A one-dimensional complex ABC with contact forces

The real line holds one particle A of mass 3 and charge −1, one particle B of mass 2 and charge −1 and one particle C of mass 3 and charge 2. H = Σpᵢ²/2mᵢ + Σgᵢⱼδ(xᵢ − xⱼ) over three pairs (ħ = 1), with the charges' products g(AB) = 1, g(AC) = −2 and g(BC) = −2. Is ABC stable, and where is the bottom E of its spectrum?

Decimal bounds, including those on the margin of stability, are rounded outwards (lower ones down, upper ones up). Percentages come from the printed bounds.

A pair of reduced mass μ has the cusp exp(−κ|x|), with κ = −μg: κ(AB) = −1 × 6/5 = −6/5, κ(AC) = 2 × 3/2 = 3 and κ(BC) = 2 × 6/5 = 12/5. So AC is bound at −½ × 3 × 2 = −3 and BC is bound at −½ × 12/5 × 2 = −12/5.

Hall–Post: the internal kinetic energy is the sum of the pairs' relative ones with weights (mᵢ + mⱼ)/8, and each weight divides that pair's energy. Dropping the AB repulsion leaves E ≥ −3/(3/4) − (12/5)/(5/8) = −196/25 = −7.8400.

Barta: E is at least the least Hψ/ψ of any positive ψ. The product ψ of the three cusps cancels every δ, and decays in each gap at the rate a = Σκ of the pairs spanning it. With vᵢ = −∂ᵢ ln ψ/mᵢ, the three orderings up to reflection have
ordering | a | v | Hψ/ψ = −Σ½mv² | probability
ABC | 9/5, 27/5 | −3/5, −9/5, 9/5 | −27/50 − 81/25 − 243/50 = −216/25 | 1/7
ACB | 9/5, 6/5 | −3/5, 1/5, 3/5 | −27/50 − 3/50 − 9/25 = −24/25 | 9/14
BAC | 6/5, 27/5 | −3/5, −7/5, 9/5 | −9/25 − 147/50 − 243/50 = −204/25 | 3/14
The least value, in ABC, proves E ≥ −216/25 = −8.6400. The probabilities go as 1/Πa, and averaging gives E ≤ −18/5 = −3.6000.

The v need not be a gradient. Squaring ∂ᵢ + mᵢvᵢ proves E ≥ −max Σ½mv² whenever the separation speeds of two neighbours, before and after their exchange, add up to at least −2g: −2 for AB, 4 for AC and 4 for BC. The optimum rounds to this, with v reversed and negated in mirror images.
ordering | v | Σ½mv²
ABC | −0.27, −1.49, 1.27 | 4.7488
ACB | −1.27, 0.26, 1.5 | 4.77075
BAC | −0.34, −1.12, 1.35 | 4.73095
In ACB, for instance, AC has 1.53 + 2.47 = 4 with CAB and CB has 1.24 + 2.76 = 4 with ABC. Hence E ≥ −4.77075.

For an upper bound, let the rate in a gap depend freely on the two groups that it separates: a = 2.7 for A–BC, 1.9 for B–AC and 4.8 for C–AB.
ordering | probability, rounded to sum to 1 | v | Σ½mv² | contacts Σga
ABC | 0.2021 | −0.9, −1.05, 1.6 | 6.158 | 2.7 − 9.6 = −6.9
ACB | 0.5107 | −0.9, 4/15, 0.95 | 2.224 | −5.4 − 3.8 = −9.2
BAC | 0.2872 | −0.95, −29/30, 1.6 | 6.144 | 1.9 − 9.6 = −7.7
The unrounded entries give E ≤ −4.1590, and sums of 3, 8 and 24 such functions give −4.2413, −4.3124 and −4.3271 (0.75 s).

Against E ≤ −4.3271, relative gaps are 81% for Hall–Post, 100% for Barta and 9.8% for the unrounded v, whose bound is −4.7507 (10 ms). Dropping the AB repulsion lowers that to −5.698. Uncertified, the optimum's multipliers (and the trial state) give probability 0.367 (0.467) to ACB, 0.343 (0.307) to BAC and 0.290 (0.226) to ABC, while ⟨δ⟩ is 0.47 (0.95) for AB, 2.78 (2.75) for AC and 2.20 (2.05) for BC.

Thresholds are −3 for B + AC, −12/5 for A + BC and 0 for C + AB. So ABC is stable, by at least 1.3271 and at most 1.7507, against B + AC.